A waveguide of width 4 with three bulges

x | 0 | 2 | 4 | 10 | 12 | 14 | 20 | 22
ceiling | 4 | 7 | 8 | 7 | 7 | 7 | 11 | 7
floor | 0 | 1 | 2 | 3 | 2 | 3 | 4 | 3

Two hard walls run straight between these heights, and level beyond them. Bound the eigenvalues λₙ of −∇² below the continuum.

Bounds are rounded outwards (lower ones down, upper ones up), and all levels with the potential V are rounded down. Gaps and percentages come from the printed numbers, and those over 300% keep two significant digits.

The continuum's edge is π²/16 = 0.6168503. A cross-section of width w costs at least V = π²/w², so the lowest level of −f″ + Vf is a lower bound. Trial states f(x) times the local transverse ground state instead see W = V + (π²(a² + ab + b²)/3 + (a − b)²/4)/w², where a and b are the floor's and ceiling's slopes. So every level of −f″ + Wf is an upper bound (Born–Huang).

x | w | a, b | Ww²
0 to 2 | 4 to 6 | 1/2, 3/2 | 25π²/12 + 1/4 = 20.81
2 to 4 | 6 | 1/2, 1/2 | 5π²/4 = 12.34
4 to 10 | 6 to 4 | 1/6, −1/6 | 109π²/108 + 1/36 = 9.989
10 to 12 | 4 to 5 | −1/2, 0 | 13π²/12 + 1/16 = 10.75
12 to 14 | 5 to 4 | 1/2, 0 | 13π²/12 + 1/16 = 10.75
14 to 20 | 4 to 7 | 1/6, 2/3 | 43π²/36 + 1/16 = 11.85
20 to 22 | 7 to 4 | −1/2, −2 | 11π²/4 + 9/16 = 27.70

At the energy edge − κ², the solution that decays on the left starts with f′/f = κ. By Sturm, a level lies lower exactly if f has a node or ends with f′/f < −κ. In unit steps, integrate with each step's least V at κ = 0.53, and with its largest W at κ = 0.38. The integration carries unrounded values.

to x | w there | least V | f′/f | largest W | f′/f
1 | 5 | 0.395 | 0.387 | 1.301 | 0.797
2 | 6 | 0.274 | 0.232 | 0.832 | 0.653
3 | 6 | 0.274 | 0.137 | 0.343 | 0.307
4 | 6 | 0.274 | 0.064 | 0.343 | 0.130
5 | 17/3 | 0.274 | 0.001 | 0.311 | −0.036
6 | 16/3 | 0.307 | −0.028 | 0.351 | −0.168
7 | 5 | 0.347 | −0.017 | 0.400 | −0.294
8 | 14/3 | 0.395 | 0.041 | 0.459 | −0.437
9 | 13/3 | 0.453 | 0.148 | 0.532 | −0.662
10 | 4 | 0.526 | 0.287 | 0.624 | −1.400
11 | 9/2 | 0.487 | 0.339 | 0.672 | node
12 | 5 | 0.395 | 0.297 | 0.531 | –
13 | 9/2 | 0.395 | 0.275 | 0.531 | –
14 | 4 | 0.487 | 0.332 | 0.672 | –
15 | 9/2 | 0.487 | 0.362 | 0.741 | –
16 | 5 | 0.395 | 0.310 | 0.585 | –
17 | 11/2 | 0.326 | 0.229 | 0.474 | –
18 | 6 | 0.274 | 0.134 | 0.392 | –
19 | 13/2 | 0.234 | 0.025 | 0.329 | –
20 | 7 | 0.201 | −0.113 | 0.281 | –
21 | 11/2 | 0.201 | −0.288 | 0.916 | –
22 | 4 | 0.326 | −0.419 | 1.731 | –

The first ends above −0.53 with no node, so no level is below 0.3359. The second has a node, so λ₁ ≤ 0.4725. These and finer steps give these levels, where with V only the first is a bound:

step | levels with V | with W
1 | 0.3418, 0.3667, 0.5040, 0.5806 | 0.4654, 0.5463
1/4 | 0.3654, 0.3808, 0.5363, 0.6050 | 0.4452, 0.5048
1/32 | 0.3732, 0.3854, 0.5462, 0.61147 | 0.4398, 0.4941

Cutting off a lead 1.5 widths down with a Robin wall of coefficient κ leaves a tail that costs at least its threshold minus κ². So λₙ is at least the smaller of that and the cut region's n-th level, which finite elements bound by Lehmann–Goerisch. The same functions, with tails that decay at the rate κ, give upper bounds. Binding is the edge minus the upper bound.

n | κ | lower | upper | binding/edge | gap/binding
1 | 0.4296 | 0.432205 | 0.432207 | 29.9% | 0.0011%
2 | 0.406 | 0.451973 | 0.451975 | 26.7% | 0.0012%
3 | 0.1335 | 0.598988 | 0.598996 | 2.89% | 0.045%

Neumann cuts at x = 0 and 22 leave level 4 at or above 0.6915, so exactly three levels lie below the edge. Of the binding energies of the first three, in steps of 1/32, V gives 132%, 140% and 400%, and W gives 96%, 74% and nothing. The stepped V also has one spurious level.